Temple and Schur bounds for Cu₃Ni as a butterfly

Sites 1, 2, 4 are Cu²⁺ (s = 1/2); site 3 is Ni²⁺ (s = 1). H = Σ J Sᵢ·Sⱼ over 5 bonds (model values, cm⁻¹):
J = 60 on 1–4, 2–4
J = 40 on 1–2, 1–3, 2–3
Bound E(S), the lowest energy of total spin S, and find the ground state's spin.

Bounds are rounded outwards (lower ones down, upper ones up), and the squared elements w and the terms of Schur's sum are rounded up. Errors and differences come from the printed numbers.

With S(…) summing spins, H is H₀ = 40 S₁·S(3,4) + 40 S(1,3,4)·S₂ plus V = 20 S₁·S₄ + 20 S₂·S₄. If S(3,4) and S(1,3,4) have spins a and b, H₀ has Kambe's levels ε = −20 a(a+1) + 20 S(S+1) − 30. Piece by piece,
  20 S₄·S(1,2) ≥ −20×(1/2)×(1 + 1) = −20
So V ≥ −20.

By Weyl, a sector's nth level is at least its nth ε − 20; ρ is this bound for n = 2. Its first Kambe state has ⟨H⟩ = η ≥ E, where each bond of V adds J × projection factors × the dot product of the groups it joins. V's squared elements w to other states follow from 6j symbols, and only nonzero ones are listed. Temple gives E ≥ η − Σw/(ρ − η) if η < ρ. The Schur complement gives E ≥ L if L < ρ and Σ w/(ε − 20 − L) ≤ η − L.

S = 1/2, 3 multiplets: (a, b) = (3/2, 1) at ε = −90, (1/2, 0) at −30, (1/2, 1) at −30.
  η = −90 + 20×(1/3)×(−5/4) + 20×(5/12)×(−1) = −320/3, between −106.667 and −106.666, and ρ = −50.
  To (1/2, 0) at −30: w = 20²×1/6 < 66.67
  To (1/2, 1) at −30: w = (2×20 − 20)²×1/18 < 22.23
  Temple: E ≥ −106.667 − 88.9/56.666 ≥ −108.24.
  Schur: L = −108.2 works, as 66.67/58.2 + 22.23/58.2 ≤ 1.146 + 0.382 = 1.528 ≤ 1.533.

S = 3/2, 3 multiplets: (a, b) = (3/2, 1) at ε = −30, (3/2, 2) at −30, (1/2, 1) at 30.
  η = −30 + 20×(1/3)×(−5/4) + 20×(5/12)×(1/2) = −205/6, between −34.167 and −34.166. The lowest ε is degenerate, so Weyl's E ≥ −50 stands.

Diagonalization certifies −107.721 ≤ E(1/2) ≤ −107.720. Errors from that upper end, relative to η − E ≈ −106.666 + 107.72 = 1.054, with Schur and Ritz keeping the lowest Kambe states exactly:
  Weyl: ≥ −110 (216%)
  Temple: ≥ −108.24 (49%)
  1 state: ≥ −108.2 (46%), ≤ −106.666 (100%)
Second-order perturbation theory, −106.666 − 66.67/60 − 22.23/60 ≈ −108.15, is too low by 41% of η − E.

For other spins Weyl gives E(5/2) ≥ 50 from (3/2, 2). So S = 1/2 is lowest, by between −50 + 107.72 = 57.72 and −34.166 + 107.721 = 73.555 cm⁻¹.